A ring of 11 squares around 1/3 of a flux quantum

· A B C ·
· D ○ E ·
F G H I J
K · · · ·

A flux f = 1/3 threads the hole ○, and the lettered unit squares are field-free, with Neumann walls. Bound the lowest eigenvalue λ₁ of the continuum magnetic Laplacian.

Bounds, including those on the difference between two levels, are rounded outwards (lower ones down, upper ones up). Gaps and that difference come from the printed bounds.

For an upper bound, let ψ have constant modulus, and let its phase change only across the strips from the hole to the outside: B, D, E and H of length 1. They add like resistors, to Σ1/length = 4, so λ₁ ≤ (2π/3)²/(11×4) ≤ 0.0997.

From below, split ψ into its means on the squares and a remainder, which costs at least π². That gives 1/λ₁ ≤ 1/a + 1/π², where a is the lowest level of the squares' graph Laplacian, with the phase 2π/3 on GH. Less 0.047, that matrix has these Gaussian pivots:

square | neighbours | diagonal | pivot
A | B D | 1.953 | 1.953
B | A C | 1.953 | 1.441
C | B E | 1.953 | 1.259
D | A G | 1.953 | 1.159
E | C I | 1.953 | 1.090
F | G K | 1.953 | 1.953
G | D F H | 2.953 | 1.524
H | G I | 1.953 | 1.297
I | E H J | 2.953 | 1.328
J | I | 0.953 | 0.200
K | F | 0.953 | 3.8×10⁻⁵

All 11 are positive, so a > 0.047 and λ₁ ≥ 0.0467. On Crouzeix–Raviart triangles of diameter h:

h | edges | Liu's bound | linear Ritz | gap/Ritz | time
1 | 77 | 0.0536 | 0.0714 | 25% | 30 ms
1/2 | 286 | 0.0577 | 0.0649 | 11% | 30 ms
1/4 | 1100 | 0.0596 | 0.0625 | 4.6% | 60 ms
1/8 | 4312 | 0.0604 | 0.0616 | 1.9% | 0.2 s

Given Liu's bound on a higher level, Lehmann–Goerisch with quartic elements encloses two.

f | graph bound | given | λ₁ | λ₂ | strips' bound
1/10 | 0.00445 | λ₃ ≥ 0.536 | 0.005794 to 0.005795 | 0.3090 to 0.3091 | π²/1100 ≤ 0.00898
1/5 | 0.0175 | λ₃ ≥ 0.533 | 0.02285 to 0.02286 | 0.2809 to 0.2810 | π²/275 ≤ 0.0359
3/10 | 0.0384 | λ₃ ≥ 0.529 | 0.05004 to 0.05005 | 0.2402 to 0.2404 | 9π²/1100 ≤ 0.0808
1/3 | 0.0467 | λ₃ ≥ 0.528 | 0.06094 to 0.06095 | 0.2252 to 0.2254 | π²/99 ≤ 0.0997
2/5 | 0.0643 | λ₃ ≥ 0.527 | 0.08424 to 0.08425 | 0.1954 to 0.1955 | 4π²/275 ≤ 0.144
9/20 | 0.0764 | λ₃ ≥ 0.526 | 0.1005 to 0.1006 | 0.1761 to 0.1762 | 81π²/4400 ≤ 0.182
1/2 | 0.0821 | λ₃ ≥ 0.526 | 0.1084 to 0.1085 | 0.1671 to 0.1672 | π²/44 ≤ 0.225

At f = 1/2 they avoid crossing by 0.0586 to 0.0588, and the lower quartic state has these probabilities, in percent and uncertified:

   ·  4.0  0.8  0.3    ·
   ·  8.9    ○  3.0    ·
19.7 14.4 10.5  7.5  8.0
22.9    ·    ·    ·    ·